Two equal rooms joined by one door

The hard box 0 < x < 8, 0 < y < 6 has a thin hard wall at x = 4, open for 1 < y < 2. Bound the lowest levels of the continuum −∇².

Bounds, including those on the lowest level's shift, are rounded outwards (lower ones down, upper ones up). Gaps and the shift come from the printed numbers.

Without the wall, the first levels are 25π²/576 = 0.4284 and 13π²/144 = 0.891006. With the door shut, the first is 13π²/144 = 0.891006. At energy E, the mode sin qy with q = mπ/6 has κ = √(q² − E), and with unit value at the wall and zero at both ends, its slope drops there by D = 2κ coth 4κ.

Weinstein's method lowers the levels by relaxing ψ = 0 on the wall to the single condition ∫gψ dy = 0. Take g = 1 on (0, 0.75), 7 on (0.75, 1), 12 on (2, 2.25) and 3 on (2.25, 6), so that G = ∫g sin qy dy = [1 + 6 cos(3q/4) − 7 cos(q) + 12 cos(2q) − 9 cos(9q/4) − 3 cos(6q)]/q. At E = 0.841:

m | κ | D | G | G²/D ≤
1 | 0.75289i | −11.51 | 11.5297 | −11.54
2 | 0.5056 | 1.047 | −0.853 | 0.70
3 | 1.2753 | 2.551 | 1.662 | 1.09
4 | 1.883 | 3.766 | −2.149 | 1.23
5 | 2.452 | 4.904 | 2.082 | 0.89
6 | 3.005 | 6.010 | 2.035 | 0.69
7 | 3.5486 | 7.097 | 3.810 | 2.05
8 | 4.087 | 8.174 | −0.358 | 0.02
9 | 4.6223 | 9.245 | −2.143 | 0.50
10 | 5.155 | 10.31 | −4.222 | 1.73

The later terms add at most 2.53, for a total of at most −0.11. A negative total means that the constraint removes the one level below E, so λ₁ ≥ 0.841. From above, let ψ solve −∇²ψ = Eψ in each room. Across the door it is piecewise linear, with 0 at the ends and 1 at 1.5. Its transform is F = [−2 sin(q) + 4 sin(3q/2) − 2 sin(2q)]/q². At E = 0.876:

m | κ | D | F | F²D ≤
1 | 0.7757863i | −40.34 | 0.3515 | −4.984
2 | 0.4697 | 0.9843 | 0.489 | 0.236
3 | 1.2615 | 2.523 | 0.336 | 0.285
5 | 2.445 | 4.890 | −0.306 | 0.458
6 | 2.999 | 5.998 | −0.4053 | 0.986
7 | 3.5437 | 7.087 | −0.265 | 0.498
9 | 4.6185 | 9.237 | 0.2174 | 0.437
10 | 5.152 | 10.30 | 0.2723 | 0.764
11 | 5.683 | 11.37 | 0.1676 | 0.320
13 | 6.742 | 13.48 | −0.120 | 0.195

The modes that the table skips have F = 0. The later terms add at most 0.586, for a total of at most −0.219. This has the sign of ∫|∇ψ|² − Eψ², so λ₁ ≤ 0.876. With several functions of each kind the sums become matrices, whose negative eigenvalues count the levels. The first row below starts afresh, with a constant g on each piece of wall and a single hat function in each door, and later rows subdivide these, most finely near the wall's tips. Levels that the first row already fixes to within 0.05% are left out.

functions g, ψ | λ₁ | λ₃ | λ₅ | λ₁'s gap/shift | time
2, 1 | 0.804 to 0.876 | 1.40 to 1.69 | 2.29 to 2.67 | 324% | 80 ms
7, 3 | 0.8624 to 0.8718 | 1.643 to 1.674 | 2.595 to 2.643 | 42% | 0.1 s
14, 7 | 0.8676 to 0.8695 | 1.663 to 1.669 | 2.619 to 2.630 | 8.6% | 0.1 s
28, 17 | 0.86864 to 0.86881 | 1.666 to 1.668 | 2.624 to 2.626 | 0.77% | 0.2 s

The shift of λ₁ from the shut room is 0.02219 to 0.02237, and the table divides by the first. This shift is also the splitting from the lowest odd state, since that ignores the door.